Certified bond orders and spin densities of a seven-site piece of the triangular lattice in the extended Hubbard model

The sites, with one orbital each, lie on a triangular grid:

 1   2   3
   4       5
     6   7

The eight nearest-neighbour bonds are 1–2–3, 6–7, 1–4, 2–4, 3–5, 4–6 and 5–7. The Hamiltonian is H = −t Σ hᵢⱼ + U Σ nᵢ↑nᵢ↓ + V Σ (nᵢ − 1)(nⱼ − 1), where hᵢⱼ = Σσ (c†ᵢσ cⱼσ + h.c.) hops along a bond. Here t = −1, U = 6 and V = 3 on the bonds, so energies are in units of |t|.

Consider the lowest state of this finite lattice model with four electrons and total spin S = Sᶻ = 1, or the equal mixture if there are several. We bound its expectation values of 12 local operators X, such as h₁₂, Sᶻ₂, n₁↑n₁↓ and S₂·S₃. A bond's order is ⟨hᵢⱼ⟩/2.

Bounds are rounded outwards (lower ones down, upper ones up, after a tiny safety margin that can shift even round values). Ratios and percentages come from the printed numbers.

The one-electron levels are −2, −1.414, −1, −0.414, 1, 1.414 and 2.414, so four free electrons close a shell below a gap of 0.414. Site by site, the frontier orbitals are (0.56, −0.40, 0.40, −0.40, −0.16, 0.40, −0.16) at −1.414 and (0, 0.50, 0, −0.50, −0.50, 0, 0.50) at −1. A numerical eigenvector of spin 1 over 245 determinants shows that the lowest triplet has ⟨H⟩ ≤ −4.0328, against −3.5995 for the best determinant found, a correlation energy of 0.4333. So that triplet's ⟨X⟩ lies between the least and greatest values over all moments that obey its ceiling on ⟨H⟩, make ⟨A†B⟩ a positive semidefinite matrix, and have ⟨A†Z⟩ = 0 for Z = Σnᵢ − 4 and the total Sᶻ − 1 and S⁺. Operators that lead to an impossible sector are set to annihilate the state. They are also invariant under the symmetry (2↔4, 3↔6, 5↔7). A and B run over 1, cᵢσ, nᵢ, nᵢ↑nᵢ↓, cᵢ↑cᵢ↓ and the spins Sᵢ and the families below, together with adjoints, spin-rotated images and i ↔ j.

level | added | moments | ⟨H⟩ ≥ | room under the ceiling | room/correlation energy | seconds for all X
1 | nᵢ↓cᵢ↑ on the 7 sites | 225 | −7.1038 | 3.0710 | 709% | 1.9
2 | c†c and cc on all 21 pairs (the D, Q and G conditions) | 1089 | −4.1941 | 0.1613 | 37% | 75
3 | Sᶻᵢcⱼ↑ + S⁻ᵢcⱼ↓ on the 8 bonds; nᵢcⱼ↑ on the 8 bonds | 1611 | −4.1928 | 0.1600 | 37% | 140
4 | stationarity conditions, ⟨[H, A†B]⟩ = 0, true of any eigenstate, for A and B of the form cᵢ↑ or nᵢ↓cᵢ↑ | 1655 | −4.1923 | 0.1595 | 37% | 170

Each end of each interval on ⟨X⟩ has its own verified certificate.

X | free electrons | level 1 | level 2 | level 3 | level 4 | symmetry-averaged trial state
h₁₂ | −0.446 | [−1.38, 0.68] | [−0.64, −0.08] | [−0.632, −0.082] | [−0.604, −0.141] | −0.372
h₂₃ | −0.982 | [−1.51, 0.72] | [−1.06, −0.45] | [−1.056, −0.461] | [−1.001, −0.507] | −0.800
h₂₄ | −0.851 | [−2.01, 1.57] | [−1.44, −0.26] | [−1.439, −0.270] | [−1.365, −0.319] | −0.890
h₃₅ | −0.797 | [−1.47, 0.77] | [−0.90, −0.36] | [−0.897, −0.377] | [−0.849, −0.438] | −0.706
h₅₇ | −1.113 | [−1.99, 1.32] | [−1.16, −0.31] | [−1.149, −0.322] | [−1.071, −0.393] | −0.757
h₁₂ − h₂₄ | 0.405 | [−2.64, 2.15] | [−0.33, 1.31] | [−0.313, 1.309] | [−0.272, 1.213] | 0.518
Sᶻ₂ | 0.204 | [−0.18, 0.50] | [0.01, 0.36] | [0.017, 0.349] | [0.032, 0.329] | 0.198
Sᶻ₃ | 0.079 | [−0.18, 0.43] | [−0.03, 0.22] | [−0.023, 0.213] | [−0.005, 0.193] | 0.072
n₁↑n₁↓ | 0.000 | [−0.01, 0.41] | [−0.001, 0.032] | [−0.0001, 0.0312] | [−0.0001, 0.0255] | 0.0001
n₂↑n₂↓ | 0.096 | [−0.01, 0.49] | [0.01, 0.22] | [0.014, 0.218] | [0.023, 0.203] | 0.105
S₁·S₂ | 0.020 | [−0.56, 0.42] | [−0.072, 0.046] | [−0.071, 0.046] | [−0.065, 0.039] | 0.014
S₂·S₃ | −0.071 | [−0.41, 0.46] | [−0.187, −0.004] | [−0.186, −0.004] | [−0.168, −0.008] | −0.111

No level proves that ⟨h₁₂⟩ > ⟨h₂₄⟩ or that the interaction lowers ⟨S₂·S₃⟩, as in the trial state. Subtracting level 4's intervals of h₁₂ and h₂₄ would give [−0.285, 1.224], about the same as bounding the difference itself. Stationarity narrows the intervals by 8% for h₁₂ − h₂₄ up to 21% for h₃₅.

A worse trial state raises the ceiling. At level 3 the interval for h₂₄ then grows like this:

ceiling raised by | room | interval | width/√room
0 | 0.1600 | [−1.439, −0.270] | 2.9
0.2 | 0.3600 | [−1.661, 0.035] | 2.8
0.5 | 0.6600 | [−1.829, 0.356] | 2.7
2 | 2.1600 | [−2.001, 1.401] | 2.3

From the first row to the third, the width goes as the room to the power 0.44, near the ½ expected if the least energy at fixed ⟨X⟩ is quadratic in ⟨X⟩.